Grand potential of free fermions on the hyperhoneycomb lattice with two types of bond at T = 1

The infinite hyperhoneycomb lattice has sites A, B, C and D in each cell (r₁,r₂,r₃). With a bare letter meaning cell 0, the bonds of type 1 are the translates of A–B, A–B(0,−1,0), A–D(0,0,−1), C–D and C–D(−1,0,0); those of type 2 are the translates of B–C. Spinless fermions hop with the one-particle matrix h, whose elements are −1 on type 1 and −2 on type 2, at zero chemical potential. With Boltzmann's constant 1, bound W = −T ln 2 − Ω, where Ω is the grand potential per site.

Bounds are rounded outwards (lower ones down, upper ones up), and the gaps between them come from the printed numbers.

Over h's eigenvalues ε, Ω = ⟨ε⟩/2 − T⟨ln 2cosh(ε/2T)⟩. So W is the mean of g(x) = ln cosh((1/2)√x) over the spectrum of x = h². As a sum of T ln(1 + x/ν²) over Matsubara frequencies ν, g has derivatives of alternating sign. The largest absolute row sum of h is 4, so x ≤ 16.

Summing the squares in a row of hᵏ gives the diagonal of h²ᵏ.
At A and D, h²: 3×1² = 3; h⁴: 3² + 2×2² + 4×1² = 21; h⁶: 2×8² + 5² + 6×2² + 6×1² = 183; h⁸: 21² + 2×20² + 4×10² + 14×2² + 10×1² = 1707.
At B and C, h²: 2² + 2×1² = 6; h⁴: 6² + 2×2² + 4×1² = 48; h⁶: 16² + 2×8² + 6×2² + 6×1² = 414; h⁸: 48² + 2×20² + 2×13² + 2×10² + 2×4² + 14×2² + 8×1² = 3738.

For k = 0, 1, …, the moments mₖ = ⟨xᵏ⟩ begin 1, 9/2, 69/2, 597/2, 5445/2, 51529/2, 502725/2, 5035921/2. The means of (16 − x)xᵏ begin 23/2, 75/2, 507/2, 4107/2, 35591/2, 321739/2.

A Gauss, Radau or Lobatto rule replaces the spectrum by a few weighted nodes with the same moments up to order K, fixing none, one or both ends of x's range as nodes. The others are the roots of a polynomial that is orthogonal under the weight which vanishes at those ends. The rule integrates a Hermite interpolant of g, whose remainder has one sign, so rules with a node at 0 give lower bounds and the others upper bounds.
K = 1: Lobatto gives (23/32) g(0) + (9/32) g(16), so W ≥ 0.372.
   Gauss gives g(9/2), so W ≤ 0.481.
K = 2: Radau gives (19/46) g(0) + (27/46) g(23/3), so W ≥ 0.441.
   Radau gives (529/586) g(75/23) + (57/586) g(16) ≈ 0.327 + 0.129, so W ≤ 0.456.
K = 3: Lobatto gives (503/1352) g(0) + 0.60036 g(169/25) + (17/616) g(16) ≈ 0 + 0.4073 + 0.0366, so W ≥ 0.4439.
   Gauss, from the roots of 19x² − 191x + 204, gives 0.5690 g(1.215) + 0.4310 g(8.838) ≈ 0.0824 + 0.3634, so W ≤ 0.4458.
K = 4: Radau, from the roots of 17x² − 217x + 536, gives (73/268) g(0) + 0.38751680 g(3.3483758) + 0.34010 g(9.4163) ≈ 0 + 0.14360 + 0.30153, so W ≥ 0.44513.
   Radau, from the roots of 503x² − 4703x + 4248, gives 0.5318 g(1.013) + 0.46060 g(8.3369) + (73/9628) g(16) ≈ 0.06468 + 0.37067 + 0.01005, so W ≤ 0.44540.
K = 5: Lobatto, from the roots of 4248x² − 48923x + 98099, gives 0.2360 g(0) + 0.369907 g(2.58571) + 0.39075463 g(8.9310039) + 0.00335604 g(16) ≈ 0 + 0.1085377 + 0.3322309 + 0.0044468, so W ≥ 0.445215.
   Gauss, from the roots of 876x³ − 15211x² + 68123x − 43260, gives 0.469282 g(0.757591) + 0.3329797 g(6.364340) + 0.19773833 g(10.242224) ≈ 0.043105 + 0.214910 + 0.187252, so W ≤ 0.445267.
K = 6: Radau, from the roots of 1545x³ − 30327x² + 164817x − 186631, gives 0.1610 g(0) + 0.360198 g(1.52903) + 0.3520027 g(7.346720) + 0.126768 g(10.7534) ≈ 0 + 0.064859 + 0.255723 + 0.124668, so W ≥ 0.445250.
   Radau, from the roots of 555591x³ − 8922585x² + 36429427x − 21316029, gives 0.4516672 g(0.6998759) + 0.2825991 g(5.639868) + 0.2645926 g(9.719885) + 0.001141120 g(16) ≈ 0.038413 + 0.164819 + 0.240514 + 0.001512, so W ≤ 0.445258.

Gaps are relative to the last row's midpoint, W ≈ 0.445.
K | W ≥ | W ≤ | gap/W
6 | 0.4452502 | 0.4452580 | 0.0018%
7 | 0.4452522 | 0.4452537 | 0.00034%
8 | 0.44525315 | 0.44525341 | 5.8×10⁻⁵%
These rules and 14 exact moments took 0.3 s. The high-temperature series begins 9/16 − 23/128 + 199/1920 − 2057/28672 ≈ 0.4147. At K = 8, knowing only x ≤ 32 gives W ≤ 0.44525353, and having no ceiling W ≤ 0.44525370, which multiply the gap by 1.5 and 2.1.

The derivatives of ½√x tanh(√x/2T) and of √x alternate too. At K = 8, the first gives the energy −0.7328159 ≤ ⟨H − μN⟩ ≤ −0.7328129 per site, hence for the entropy s = (⟨H − μN⟩ − Ω)/T, 0.4055844 ≤ s ≤ 0.4055877. The second gives −0.937 ≤ Ω ≤ −0.919 at T = 0.